Free energy of a mixed-spin Heisenberg cluster on a wheel of 9 spokes

Quantum spins a of size 5/2 and b, c, d, e, f, g, h, i, j of size 1/2 have H = ΣJ S·S′ = a·b + a·c + a·d + a·e + a·f + a·g + a·h + a·i + a·j − 2 (b·c + b·j + c·d + d·e + e·f + f·g + g·h + h·i + i·j). With ħ and Boltzmann's constant 1, bound F = −T ln Z at T = 2.

Bounds are rounded outwards (lower ones down, upper ones up), and the gaps between them come from the printed numbers.

There are 6 × 2⁹ = 3072 states. With X = S(S + 1) = 35/4 and 3/4, the means mₙ of Hⁿ over them are m₁ = 0, m₂ = ΣJ²XX′/3 = (9×(3/4)×(35/4) + 9×4×(3/4)²)/3 = 423/16 and, with nine triangles, m₃ = (2/3)ΣΠ(JX) − ΣJ³XX′/6 = (2/3)(−9×315/32) − (297/16)/6 = −1989/32. Exact integer traces give the next ones as 511677/256, −3533985/256, 1083509379/4096.

Adding angular momenta, a·(b + c + d + e + f + g + h + i + j) ≥ −55/4, −2 c·(b + d) ≥ −1, −2 j·(b + i) ≥ −1, −2 e·(d + f) ≥ −1, −2 g·(f + h) ≥ −1 and −2 h·i ≥ −1/2, so H ≥ −73/4. Likewise a·(b + c + d + e + f + g + h + i + j) ≤ 45/4, −2 c·(b + d) ≤ 2, −2 j·(b + i) ≤ 2, −2 e·(d + f) ≤ 2, −2 g·(f + h) ≤ 2 and −2 h·i ≤ 3/2, so H ≤ 83/4.

Z/3072 is the mean over the spectrum of φ(x) = exp(−(1/2)x), whose derivatives alternate in sign. A Gauss, Radau or Lobatto rule replaces the spectrum by a few weighted nodes with the same first K moments. It fixes none, one or both of those two ends as nodes, and the others are the roots of an orthogonal polynomial. By Hermite's remainder it overestimates Z if it has a node at −73/4, and otherwise underestimates it.
K = 2: Radau gives (423/5752) φ(−73/4) + 0.9265 φ(423/292) ≈ 675.2 + 0.4, so F ≥ −29.092.
   Radau gives 0.94215 φ(−423/332) + (423/7312) φ(83/4) ≈ 1.782 + 2×10⁻⁶, so F ≤ −17.215.
K = 3: Lobatto gives 0.0468246 φ(−73/4) + 0.9283 φ(513/1409) + 0.02490 φ(83/4) ≈ 429.94 + 0.77 + 8×10⁻⁷, so F ≥ −28.192.
   Gauss, from the roots of 752x² + 1768x − 19881, gives 0.38856 φ(−6.4499) + 0.6114 φ(4.099) ≈ 9.773 + 0.079, so F ≤ −20.635.
K = 4: Radau, from the roots of 793264x² − 530504x − 17501697, gives 0.013535 φ(−73/4) + 0.5020 φ(−4.375) + 0.48444 φ(5.043) ≈ 124.28 + 4.47 + 0.04, so F ≥ −25.777.
   Radau, from the roots of x² + 4.350x − 23.89, gives 0.30513 φ(−7.525) + 0.68974 φ(3.175) + 0.0051258 φ(83/4) ≈ 13.14 + 0.14 + 2×10⁻⁷, so F ≤ −21.232.
K = 5: Lobatto, from the roots of x² + 0.9727x − 22.66, gives 0.01006 φ(−73/4) + 0.4288 φ(−5.271) + 0.5592 φ(4.299) + 0.001946 φ(83/4) ≈ 92.37 + 5.98 + 0.07 + 6×10⁻⁸, so F ≥ −25.239.
   Gauss, from the roots of x³ + 6.4683x² − 60.395x − 108.85, gives 0.10194 φ(−11.044) + 0.5686 φ(−1.597) + 0.3295 φ(6.173) ≈ 25.50 + 1.26 + 0.02, so F ≤ −22.635.
K = 6: Radau, from the roots of x³ + 1.68783x² − 57.1981x − 3.37839, gives 0.004672 φ(−73/4) + 0.187632 φ(−8.42741) + 0.5577 φ(−0.05897) + 0.2500 φ(6.799) ≈ 42.90 + 12.69 + 0.57 + 0.01, so F ≥ −24.117.
   Radau, from the roots of x³ + 8.79139x² − 50.2888x − 164.349, gives 0.0759430 φ(−11.8627) + 0.5273 φ(−2.491) + 0.3962 φ(5.562) + 0.0005140 φ(83/4) ≈ 28.605 + 1.832 + 0.025 + 2×10⁻⁸, so F ≤ −22.893.

Twenty traces took 9 s. Gaps are relative to −T ln 3072 − F, which is 7.55 at the last row's midpoint, and some odd K are skipped.
K | F ≥ | F ≤ | gap
6 | −24.117 | −22.893 | 16%
7 | −23.938 | −23.382 | 7.4%
8 | −23.679 | −23.461 | 2.9%
9 | −23.650 | −23.577 | 0.97%
10 | −23.618 | −23.592 | 0.34%
12 | −23.6116 | −23.6096 | 0.026%
14 | −23.611221 | −23.611121 | 0.0013%
16 | −23.6112064 | −23.6112029 | 4.6×10⁻⁵%
For the lower bound at K = 6, the bond-by-bond floor −81/4 gives −24.588.

The susceptibility has χT = tr M²e^(−H/T)/Z, with M = ΣSᶻ. The same rules bound that trace, on the spectrum weighted by M², and it is divided by the opposite bound on Z. The mean of M² over all states is ΣX/3 = 31/6, that of M²H is (2/9)ΣJXX′ = 87/8, and higher powers of H give 4161/32, 45303/128, 3873885/512, −973593/2048. With K = 12:
T | F ≥ | F ≤ | χT ≥ | χT ≤
8 | −66.042 | −66.041 | 3.824 | 3.825
4 | −35.918 | −35.917 | 2.783 | 2.784
2 | −23.612 | −23.609 | 2.046 | 2.052
1 | −20.05 | −19.95 | 1.80 | 2.23
1/2 | −19.09 | −18.74 | 0.86 | 4.03